Casimir bounds for spins 1/2 and 5/2 on a pentagonal cupola

Sites 1…10 have spin s = 1/2; sites 11…15 have spin s = 5/2. H = Σ J Sᵢ·Sⱼ over 25 bonds:
J = 3 on 11–12, 11–15, 12–13, 13–14, 14–15
J = 1 on the path 1–2–…–10, 1–10, 1–11, 2–11, 3–12, 4–12, 5–13, 6–13, 7–14, 8–14, 9–15, 10–15
Bound E₀, the lowest of its 7,962,624 energies, by splitting H into solvable pieces.

Bounds are rounded outwards (lower ones down, upper ones up). Gaps, the slack and its shares come from the printed numbers.

If H is a sum of pieces, E₀ is at least the sum of their lowest eigenvalues. S(A) sums the spins on the sites A, so S(A)² = Σ s(s+1) + 2Σ Sᵢ·Sⱼ. Two such spins of sizes a and b, coupled to c (written a ⊗ b → c), have S(A)·S(B) = [c(c+1) − a(a+1) − b(b+1)]/2. Images are under the 10 symmetries generated by (1 2)(3 10)(4 9)(5 8)(6 7)(12 15)(13 14) and (1 3 5 7 9)(2 4 6 8 10)(11 12 13 14 15).

Minimizing each bond, E₀ ≥ −10×(1/2)×(1/2 + 1) − 10×(1/2)×(5/2 + 1) − 5×3×(5/2)×(5/2 + 1) = −156.25. That would need S₁₁·S(1,2,12,15) = −2×1.75 − 2×8.75 = −21, below its minimum −17.5.

A star is a site with some of its neighbours. A linear program shares the couplings among stars:
  S₁₁·S(1,2,12,15) ≥ −(5/2)×(6 + 1) = −17.5 [5 images]
  0.5 S₁·S(2,10) ≥ −0.5×(1/2)×(1 + 1) = −0.5 [10 images]
  0.5 S₁₁·S(12,15) ≥ −0.5×(5/2)×(5 + 1) = −7.5; likewise S₁₂·S(11,13), S₁₃·S(12,14), S₁₄·S(13,15) and S₁₅·S(11,14)
Pairs in several pieces get their full J: 2×0.5 = 1 on 1–2, 1–10; 2×1 + 2×0.5 = 3 on 11–12 (and pairs equivalent by symmetry). So E₀ ≥ −5×17.5 − 10×0.5 − 5×7.5 = −130. Triangles such as S(1,2,11)² gain nothing. Bicliques such as S(1,15)·S(10,11) gain nothing.

S(A)², S(B)² and S(A)·S(B) commute, so mixed pieces are solvable too, bonded or not:
  (3/20) S₁·S(8,9,10,13,14) + (3/200) S(8,9,10,13,14)² is least at 1/2 ⊗ 5/2 → 2: (3/20)×(−7/4) + (3/200)×(35/4) = −21/160 [10 images]
  −(11/100) S(1,11,12)·S(9,14,15) + (9/200) S(1,11,12)² + (1/20) S(9,14,15)² is least at 1/2 ⊗ 1/2 → 1: −(11/100)×(1/4) + (9/200)×(3/4) + (1/20)×(3/4) = 7/160 [10 images]
  (1/20) S(1,2)·S(3,10,11) + (11/100) S(1,2)² − (1/40) S(3,10,11)² is least at 1 ⊗ 7/2 → 5/2: (1/20)×(−9/2) + (11/100)×2 − (1/40)×(63/4) = −319/800 [5 images]
  −(2/5) S(1,2)·S(11,12,15) + (4/25) S(1,2)² + (2/25) S(11,12,15)² is least at 1 ⊗ 5/2 → 7/2: −(2/5)×(5/2) + (4/25)×2 + (2/25)×(35/4) = 1/50 [5 images]
  −(7/100) S(1,10)·S(2,3,9) + (11/200) S(1,10)² is least at 0 ⊗ 3/2 → 3/2: −(7/100)×0 + (11/200)×0 = 0 [10 images]
  (6/5) S₁₁·S(1,2,12,15) + (1/4) S(1,2,12,15)² is least at 5/2 ⊗ 6 → 7/2: (6/5)×(−35/2) + (1/4)×42 = −21/2 [5 images]
  −(7/100) S(11,12)·S(1,9,10) + (3/200) S(11,12)² + (9/200) S(1,9,10)² is least at 1 ⊗ 1/2 → 3/2: −(7/100)×(1/2) + (3/200)×2 + (9/200)×(3/4) = 23/800 [10 images]
  −(11/100) S₁·S₈ ≥ −(11/100)×(1/2)×(1/2) = −11/400; likewise S₂·S₅, S₃·S₁₀, S₄·S₇ and S₆·S₉
  (7/50) S₁·S₁₀ ≥ −(7/50)×(1/2)×(1/2 + 1) = −21/200; likewise S₂·S₃, S₄·S₅, S₆·S₇ and S₈·S₉
Pairs in several pieces get their full J: 1/2 + 8/25 + 11/50 + 2×9/100 + 2×3/100 − 4×7/100 = 1 on 1–2; 3/20 + 9/100 + 1/20 + 3/100 − 3×7/100 − 11/100 = 0 on 1–3; 2×3/20 − 1/20 − 2×7/100 − 11/100 = 0 on 1–8; 2×3/20 + 7/50 + 2×11/100 + 2×9/100 + 2×1/20 + 2×3/100 = 1 on 1–10; 6/5 + 1/10 + 9/100 + 1/20 + 3/100 − 7/100 − 2/5 = 1 on 1–11; 1/2 + 9/100 + 2×3/100 − 2×7/100 − 11/100 − 2/5 = 0 on 1–12; 3/20 + 3/100 − 7/100 − 11/100 = 0 on 1–13, 1–14; 1/2 + 1/10 + 3/100 − 1/20 − 7/100 − 11/100 − 2/5 = 0 on 1–15; 2×6/5 + 2×4/25 + 2×1/10 + 2×9/100 + 4×3/100 − 2×11/100 = 3 on 11–12; 1/2 + 4/25 − 6×11/100 = 0 on 11–13 (and pairs equivalent by symmetry). Subtract the squares' s(s+1) terms, (44/5)×(3/4) + (243/40)×(35/4) = 9561/160. So E₀ ≥ −10×21/160 + 10×7/160 − 5×319/800 + 5×1/50 − 5×21/2 + 10×23/800 − 5×11/400 − 5×21/200 − 9561/160 = −577/5.

Any state's mean energy bounds E₀ from above. A collinear state with 3, 4, 7…11, 13 down frustrates 1–2, 3–4, 5–6, 7–8, 8–9, 9–10, 14–15 and gives −4×18.75 − 10×1.25 − 4×0.25 + 6×0.25 + 18.75 = −68.25. In a coupled state Sᵢ acts as gᵢS(A) (projection theorem), with g = 1 at first. Joining A to B adds the energy K times the product S(A)·S(B), where K = Σ J gᵢgⱼ over the bonds between them:
  Align S(1,2,15) to 7/2: g = 1/7 for s = 1/2 and 5/7 for s = 5/2, inner bonds 1×0.25 = 0.25.
  Align S(3,11) to 3: g = 1/6 for s = 1/2 and 5/6 for s = 5/2.
  Align S(4,13) to 3: g = 1/6 for s = 1/2 and 5/6 for s = 5/2.
  Align S(6,14) to 3: g = 1/6 for s = 1/2 and 5/6 for s = 5/2.
  Align S(7,8) to 1: g = 1/2, inner bonds 1×0.25 = 0.25.
  Align S(9,10) to 1: g = 1/2, inner bonds 1×0.25 = 0.25.
  S(1,2,15) with S(9,10), 7/2 ⊗ 1 → 5/2: product (8.75 − 15.75 − 2)/2 = −4.5, K = 1×(1/7)×(1/2) + 2×1×(1/2)×(5/7) = 11/14, energy −99/28; g scales by (15.75 − 4.5)/8.75 = 9/7 and −2/7.
  S(6,14) with S(7,8), 3 ⊗ 1 → 2: product (6 − 12 − 2)/2 = −4, K = 1×(1/6)×(1/2) + 2×1×(1/2)×(5/6) = 11/12, energy −11/3; g scales by (12 − 4)/6 = 4/3 and −1/3.
  S(4,13) with S(6,7,8,14), 3 ⊗ 2 → 1: product (2 − 12 − 6)/2 = −8, K = 1×(2/9)×(5/6) + 3×(5/6)×(10/9) = 80/27, energy −640/27; g scales by (12 − 8)/2 = 2 and −1.
  S(4,6,7,8,13,14) with S₁₂, 1 ⊗ 5/2 → 3/2: product (3.75 − 2 − 8.75)/2 = −3.5, K = 1×(1/3) + 3×(5/3) = 16/3, energy −56/3; g scales by (2 − 3.5)/3.75 = −2/5 and 7/5.
  S(1,2,9,10,15) with S(4,6,7,8,12,13,14), 5/2 ⊗ 3/2 → 4: product (20 − 8.75 − 3.75)/2 = 3.75, K = 1×(−1/7)×(−1/15) + 3×(4/9)×(45/49) = 907/735, energy 907/196; g scales by (8.75 + 3.75)/20 = 5/8 and 3/8.
  S(1,2,4,6…10,12,13,14,15) with S(3,11), 4 ⊗ 3 → 1: product (2 − 20 − 12)/2 = −15, K = 2×1×(45/392)×(5/6) + 1×(45/392)×(1/6) + 1×(−1/20)×(1/6) + 1×(1/6)×(21/40) + 3×(21/40)×(5/6) + 3×(225/392)×(5/6) = 8929/2940, energy −8929/196; g scales by (20 − 15)/2 = 5/2 and −3/2.
  S(1,2,3,4,6…15) with S₅, 1 ⊗ 1/2 → 3/2: product (3.75 − 2 − 0.75)/2 = 0.5, K = 1×(−1/8) + 1×(1/12) + 1×(−5/8) = −2/3, energy −1/3.
So E₀ ≤ 3×0.25 − 99/28 − 11/3 − 640/27 − 56/3 + 907/196 − 8929/196 − 1/3 < −90.08, with S = 3/2.

method | certified E₀ | relative gap to −105.05
25 bonds | ≥ −156.25 | 49%
+ 95 stars | ≥ −130.00 | 24%
+ 5 triangles | ≥ −130.00 | 24%
+ 5 bicliques | ≥ −130.00 | 24%
65 pieces as above | ≥ −115.40 | 9.9%
best mixed pieces found on pairs, ≤ 6 connected sites, stars or bicliques (0.2 s) | ≥ −115.10 | 9.6%
SDP, ⟨O†O⟩ ≥ 0 for O linear in the spins (14 moments, <0.1 s) | ≥ −131.50 | 25%
SDP, O quadratic (506 moments, 0.6 s) | ≥ −106.47 | 1.4%
collinear | ≤ −68.25 | 35%
coupled | ≤ −90.08 | 14%
matrix-product state (80 multiplets kept, S = 1/2, 2 s) | ≤ −105.05 | 0

Uncertified ⟨Sᵢ·Sⱼ⟩, averaged over images, in the matrix-product state (coupled state in brackets): 0.21 (0.18) on 1–2, −0.42 (−0.19) on 1–10, −1.30 (−1.37) on 1–11, −6.07 (−5.09) on 11–12. The last split's slack, −105.05 + 115.4 = 10.35, divides among its pieces by how far their means in that state (from unrounded correlations) exceed their minima:
piece | mean | minimum | share with images
−0.11 S(1,11,12)·S(9,14,15) + 0.045 S(1,11,12)² + 0.05 S(9,14,15)² | 0.446 | 7/160 | 39%
1.2 S₁₁·S(1,2,12,15) + 0.25 S(1,2,12,15)² | −10.06 | −10.5 | 21%
−0.4 S(1,2)·S(11,12,15) + 0.16 S(1,2)² + 0.08 S(11,12,15)² | 0.36 | 0.02 | 16%
−0.07 S(11,12)·S(1,9,10) + 0.015 S(11,12)² + 0.045 S(1,9,10)² | 0.103 | 23/800 | 7%
0.15 S₁·S(8,9,10,13,14) + 0.015 S(8,9,10,13,14)² | −0.060 | −21/160 | 7%
−0.07 S(1,10)·S(2,3,9) + 0.055 S(1,10)² | 0.039 | 0 | 4%
0.05 S(1,2)·S(3,10,11) + 0.11 S(1,2)² − 0.025 S(3,10,11)² | −0.344 | −319/800 | 3%
0.14 S₁·S₁₀ | −0.059 | −0.105 | 2%
−0.11 S₁·S₈ | −0.014 | −0.0275 | 1%